The ground-state spin of Mn₁₂ as a cubane inside an eight-membered ring

Sites 1…5, 7, 9, 11 are Mn²⁺ (s = 5/2); sites 6, 8, 10, 12 are Mn³⁺ (s = 2). H = Σ J Sᵢ·Sⱼ over 26 bonds (model values, cm⁻¹):
J = 4 on the path 5–6–…–12, 1–5, 1–6, 1–12, 2–6, 2–7, 2–8, 3–8, 3–9, 3–10, 4–10, 4–11, 4–12, 5–12
J = 2 on 1–2, 1–3, 1–4, 2–3, 2–4, 3–4
Without diagonalizing, which total spin from 0 to 28 has the least energy E(S)? M is the total Sᶻ.

Bounds are rounded outwards (lower ones down, upper ones up). Differences and the percentage come from the printed bounds.

Lieb–Mattis fails on the loop 1–2–3–1, with its 3 antiferromagnetic bonds. A best collinear state turns 2, 3, 4, 5, 7, 9, 11 down and frustrates 1–6, 1–12, 2–3, 2–4, 2–7, 3–4, 3–9, 4–11, for an energy −495 + 2×152.5 = −190 and |M| = 7. A matrix-product state certifies E(3) ≤ −273.2. Any sector with a lower bound above that is out.

Split H − 25.6M into solvable pieces and their symmetry images, whose minima add up to a lower bound. S(A) sums the spins on the sites A, and a ⊗ b → c gives the sizes of two spins and of their sum. M′ is a piece's own M:
  2 S₁·S₃ − 4M′ is least at 5/2 ⊗ 5/2 → 1: 2×(−7.75) − 4×1 = −19.5; likewise S₂·S₄
  0.8 S₅·S₆ − 2M′ is least at 5/2 ⊗ 2 → 3/2: 0.8×(−5.5) − 2×(3/2) = −7.4; likewise S₅·S₁₂, S₆·S₇, S₇·S₈, S₈·S₉, S₉·S₁₀, S₁₀·S₁₁ and S₁₁·S₁₂
  1.2 S₆·S(5,7) − 4.8M′ is least at 2 ⊗ 5 → 3: 1.2×(−12) − 4.8×3 = −28.8; likewise S₈·S(7,9), S₁₀·S(9,11) and S₁₂·S(5,11)
  S(1,2,6)² − 4.8M′ is least at spin 2: 6 − 4.8×2 = −3.6; likewise S(1,4,12)², S(2,3,8)² and S(3,4,10)²
  S(1,5,6)² − 6M′ is least at spin 2: 6 − 6×2 = −6 [8 images]
Bonds in several pieces get their full J: 2×2 = 4 on 1–5, 1–6; 2 + 1.2 + 0.8 = 4 on 5–6 (and bonds equivalent by symmetry). The pieces' fields total 2×6 + 2×4.8 + 4 = 25.6 on 1, 2, 3, 4; 2×6 + 2×4.8 + 2×2 = 25.6 on 5…12. Subtract the squares' s(s+1) terms, 282. The sum is −2×19.5 − 8×7.4 − 4×28.8 − 4×3.6 − 8×6 − 282 = −557.8, so at M = S, E(S) ≥ −557.8 + 25.6S. That reaches −273.2 at S ≈ 11.12, and excludes S ≥ 12.

A moment bound minimizes ⟨H⟩ requiring only ⟨O†O⟩ ≥ 0 for spin polynomials O of a given degree (at degree 3, scalars and vectors on connected sites), and that S² acts as S(S+1) in the moments used. Optimality adds two facts about a sector's lowest state: ⟨[H, Sᵢ·Sⱼ×Sₖ]⟩ = 0, and ⟨[O, [H, O]]⟩ ≥ 0 for O = Σ c Sᵢ·Sⱼ. Certified bounds on E(S) (costs are for S = 3), with a dash where one wasn't run:
S | multiplets | degree 1 (13 moments, <0.1 s) ≥ | degree 2 (330, 0.2 s) ≥ | + optimality (330, 0.6 s) ≥ | + degree 3 (2624, 13 s) ≥ | trial ≤
0 | 1,106,320 | −315.82 | −272.29 | – | – | –
1 | 3,223,826 | −325.81 | −276.82 | −275.71 | −271.97 | –
2 | 5,068,986 | −330.85 | −279.55 | −278.42 | −274.62 | −272.45
3 | 6,501,341 | −333.76 | −280.35 | −279.23 | −275.40 | −273.20
4 | 7,434,211 | −334.51 | −279.07 | −278.00 | −274.19 | −272.36
5 | 7,842,306 | −333.03 | −275.61 | −274.62 | −270.88 | –
6 | 7,759,194 | −329.22 | −269.86 | – | – | –
7 | 7,265,956 | −323.00 | −261.75 | – | – | –
8 | 6,473,996 | −314.27 | −251.19 | – | – | –
9 | 5,505,786 | −302.94 | −238.11 | – | – | –
10 | 4,477,186 | −288.92 | −222.40 | – | – | –
11 | 3,484,097 | −272.05 | – | – | – | –
The spins not listed are already excluded.

Degree 1 removes S = 11; degree 2 removes S = 0 and 6 to 10; optimality removes none; degree 3 removes S = 1 and 5. E(3) is enclosed to 2.2 cm⁻¹ (0.81% of 273.2). The bounds don't decide among S = 2, 3 and 4. The trial energy for S = 2 is 0.75 cm⁻¹ above that for 3, and E(2) is enclosed to 2.17. The collinear 7 is ruled out.

Uncertified mean ⟨Sᶻᵢ⟩ at M = S = 3 in the last relaxation (trial state in brackets): 0.38 (0.39) on {1,2,3,4}, 1.72 (1.72) on {5,7,9,11}, −1.35 (−1.36) on {6,8,10,12}.